Ising model on the ruby lattice, with J₁, J₂, J₃ and J₄

The infinite ruby lattice has sites (−1,−1), (2,−1), (1,1), (3,1), (−1,2), (1,3), repeated with periods (5,0) and (0,5), with metric R² = x² + xy + y². Each site has a spin σ = ±1, and H = Σ J σᵢσⱼ, counting each pair once, with couplings labelled by symmetry class.

class | R² | example | pairs per site
1 | 3 | (2,−1) to (1,1) | 1
2 | 4 | (1,1) to (3,1) | 1
3 | 7 | (4,−1) to (1,1) | 1
4 | 9 | (−2,1) to (1,1) | 1

Bound the ground-state energy per site, E₀, for (J₁, J₂, J₃, J₄) = (6, 4, 1, 5), (−8, 5, −4, 3), (5, −2, −1, 3), (5, 2, 1, −1) and (−3, 3, 1, −1).

With spatial averages C = ⟨σᵢσⱼ⟩, the energy per site is E = J₁C₁ + J₂C₂ + J₃C₃ + J₄C₄. An inequality that holds in every state of a small cluster can be averaged over all the cluster's symmetry images. That makes it a linear constraint on these moments in any configuration, periodic or not. Below, a, b, c, … are the values on a cluster's sites, in order, and brackets give the classes of their pairs. Each step adds a constraint that the last optimum violates, and minimizes E again. The steps were picked from a wider search, with the final certificate known.

For (6, 4, 1, 5), E = 6C₁ + 4C₂ + C₃ + 5C₄. Term by term, E ≥ −16 at the moments (C₁, C₂, C₃, C₄) = (−1, −1, −1, −1).
On the triangle a (−2,1), b (1,1), c (−1,2) [ac, bc in class 1; ab in 4], ⟨(a+b+c)²⟩ = 3 + 4C₁ + 2C₄ ≥ 1, as the sum is odd, so L₁ = 1 + 2C₁ + C₄ ≥ 0. It was −2 at the last optimum; now linear programming gives E ≥ −10 at (0, −1, −1, −1).
On the equilateral triangle a (1,1), b (3,1), c (1,3) [all pairs in class 2], (a+b+c)² ≥ 1 gives L₂ = 1 + 3C₂ ≥ 0. It was −2; now E ≥ −22/3 at (0, −1/3, −1, −1).
On (1,−2), (−2,1), (1,1) [all pairs in class 4], (a+b+c)² ≥ 1 gives L₃ = 1 + 3C₄ ≥ 0. It was −2; now E ≥ −6 at (−1/3, −1/3, −1, −1/3).
On (2,−1), (1,1), (3,1) [ab in 1; bc in 2; ac in 3], (a+b+c)² ≥ 1 gives L₄ = 1 + C₁ + C₂ + C₃ ≥ 0. It was −2/3; now E ≥ −16/3 at (−1/3, −1/3, −1/3, −1/3).
The certificate is E + 16/3 = (5/2)L₁ + L₂ + (5/6)L₃ + L₄, in which no term is negative. From above, a search of periodic cells suggests σ = −1 only at (1,−2), (−1,−1), (1,1), (1,3), (2,4), (3,6), with periods (5,0), (−5,10) (12-site cell). Per cell 8 of 12, 8 of 12, 8 of 12 and 8 of 12 pairs are antiparallel, which matches the optimum, so E₀ = −16/3.
Relative to the ordering energy (a uniformly random configuration’s energy minus this one’s), 16/3, the gap went 200%, 88%, 38%, 13%, 0, and dropping one constraint reopens it to 63% (L₁), 38% (L₂), 31% (L₃) or 13% (L₄). For general couplings the multipliers are (J₁ − J₃)/2 on L₁, (J₂ − J₃)/3 on L₂, (J₃ + 2J₄ − J₁)/6 on L₃ and J₃ on L₄. Varying J₃ alone, the proof holds for 0 ≤ J₃ ≤ 4. Below 0 the structure is beaten by σ = +1 only where y ≡ 2, 3 mod 5 (6-site cell), with moments (−1/3, −1/3, 1, −1/3).

For (−8, 5, −4, 3), E = −8C₁ + 5C₂ − 4C₃ + 3C₄. With L₁ to L₄, E ≥ −44/3 at (1, −1/3, 1, −1/3).
On the sites of L₄, (b+c−a)² ≥ 1 gives L₅ = 1 − C₁ + C₂ − C₃ ≥ 0. It was −4/3; now E ≥ −28/3 at (1, −1/3, −1/3, −1/3).
On the sites of L₁, (a+b−c)² ≥ 1 gives L₆ = 1 − 2C₁ + C₄ ≥ 0. It was −4/3; now E ≥ −20/3 at (1/3, −1/3, 1/3, −1/3).
The certificate is E + 20/3 = (1/3)L₂ + (1/3)L₃ + 4L₅ + 2L₆. Take σ = −1 only where 2x + 5y ≡ 1, 2, 3, 4 mod 10 (12-site cell). Per cell 4 of 12, 8 of 12, 4 of 12 and 8 of 12 pairs are antiparallel, which matches the optimum, so E₀ = −20/3.
Relative to the ordering energy, 20/3, the gap went 120%, 40%, 0, and dropping one constraint reopens it to 10% (L₂), 10% (L₃), 60% (L₅) or 40% (L₆). The simpler choice of σ = +1 only where y ≡ 2, 3 mod 5 (6-site cell) has moments (−1/3, −1/3, 1, −1/3), so the certificate's nonzero term is L₆ = 4/3, and it lies 2·(4/3) = 8/3 above the lower bound.

For (5, −2, −1, 3), E = 5C₁ − 2C₂ − C₃ + 3C₄. With L₁ to L₆, E ≥ −17/3 at (−1/3, 1, 1, −1/3).
On the sites of L₄, (a+b−c)² ≥ 1 gives L₇ = 1 + C₁ − C₂ − C₃ ≥ 0. It was −4/3; now E ≥ −13/3 at (−1/3, 1, −1/3, −1/3).
The certificate is E + 13/3 = 2L₁ + (1/3)L₃ + L₇ + (1 − C₂). Take σ = −1 only where y ≡ 0 mod 2 (12-site cell). Per cell 8 of 12, 0 of 12, 8 of 12 and 8 of 12 pairs are antiparallel, which matches the optimum, so E₀ = −13/3.
Relative to the ordering energy, 13/3, the gap went 31%, 0, and dropping one constraint reopens it to 62% (L₁), 15% (L₃) or 31% (L₇). For general couplings the multipliers are (J₁ + J₃)/2 on L₁, (2J₄ − J₁ − J₃)/6 on L₃, −J₃ on L₇ and J₃ − J₂ on (1 − C₂). Varying J₃ alone, the proof holds for −2 ≤ J₃ ≤ 0. Below −2 the structure is beaten by σ = +1 only where y ≡ 2, 3 mod 5 (6-site cell), with moments (−1/3, −1/3, 1, −1/3).

For (5, 2, 1, −1), E = 5C₁ + 2C₂ + C₃ − C₄. With L₁ to L₇, E ≥ −19/3 at (−1, −1/3, 1/3, 1).
The certificate is E + 19/3 = (1/3)L₂ + L₄ + 4(1 + C₁) + (1 − C₄). Take σ = −1 only where y ≡ 1, 4, 7, 8 mod 10 (12-site cell). Per cell 12 of 12, 8 of 12, 4 of 12 and 0 of 12 pairs are antiparallel, which matches the optimum, so E₀ = −19/3.
Relative to the ordering energy, 19/3, dropping one constraint reopens the gap to 11% (L₂) or 21% (L₄). As C₃ = 1/3 − (1/3)L₂ + L₄ − (1 + C₁), any configuration within ε of E₀ has 1/3 − ε ≤ C₃ ≤ 1/3 + ε.

For (−3, 3, 1, −1), E = −3C₁ + 3C₂ + C₃ − C₄. With L₁ to L₇, E ≥ −6 at (1, −1/3, −1, 1).
On the sites of L₄, (a−b+c)² ≥ 1 gives L₈ = 1 − C₁ − C₂ + C₃ ≥ 0. It was −2/3; now E ≥ −16/3 at (1, −1/3, −1/3, 1).
The certificate is E + 16/3 = (4/3)L₂ + L₈ + 2(1 − C₁) + (1 − C₄). Take σ = −1 only where y ≡ 1, 2, 8, 9 mod 10 (12-site cell). Per cell 0 of 12, 8 of 12, 8 of 12 and 0 of 12 pairs are antiparallel, which matches the optimum, so E₀ = −16/3.
Relative to the ordering energy, 16/3, the gap went 13%, 0, and dropping one constraint reopens it to 50% (L₂) or 13% (L₈). As C₃ = −1/3 + (1/3)L₂ + L₈ − (1 − C₁), any configuration within ε of E₀ has −1/3 − (1/2)ε ≤ C₃ ≤ −1/3 + ε.

The searches whose results were kept took 0.5 s.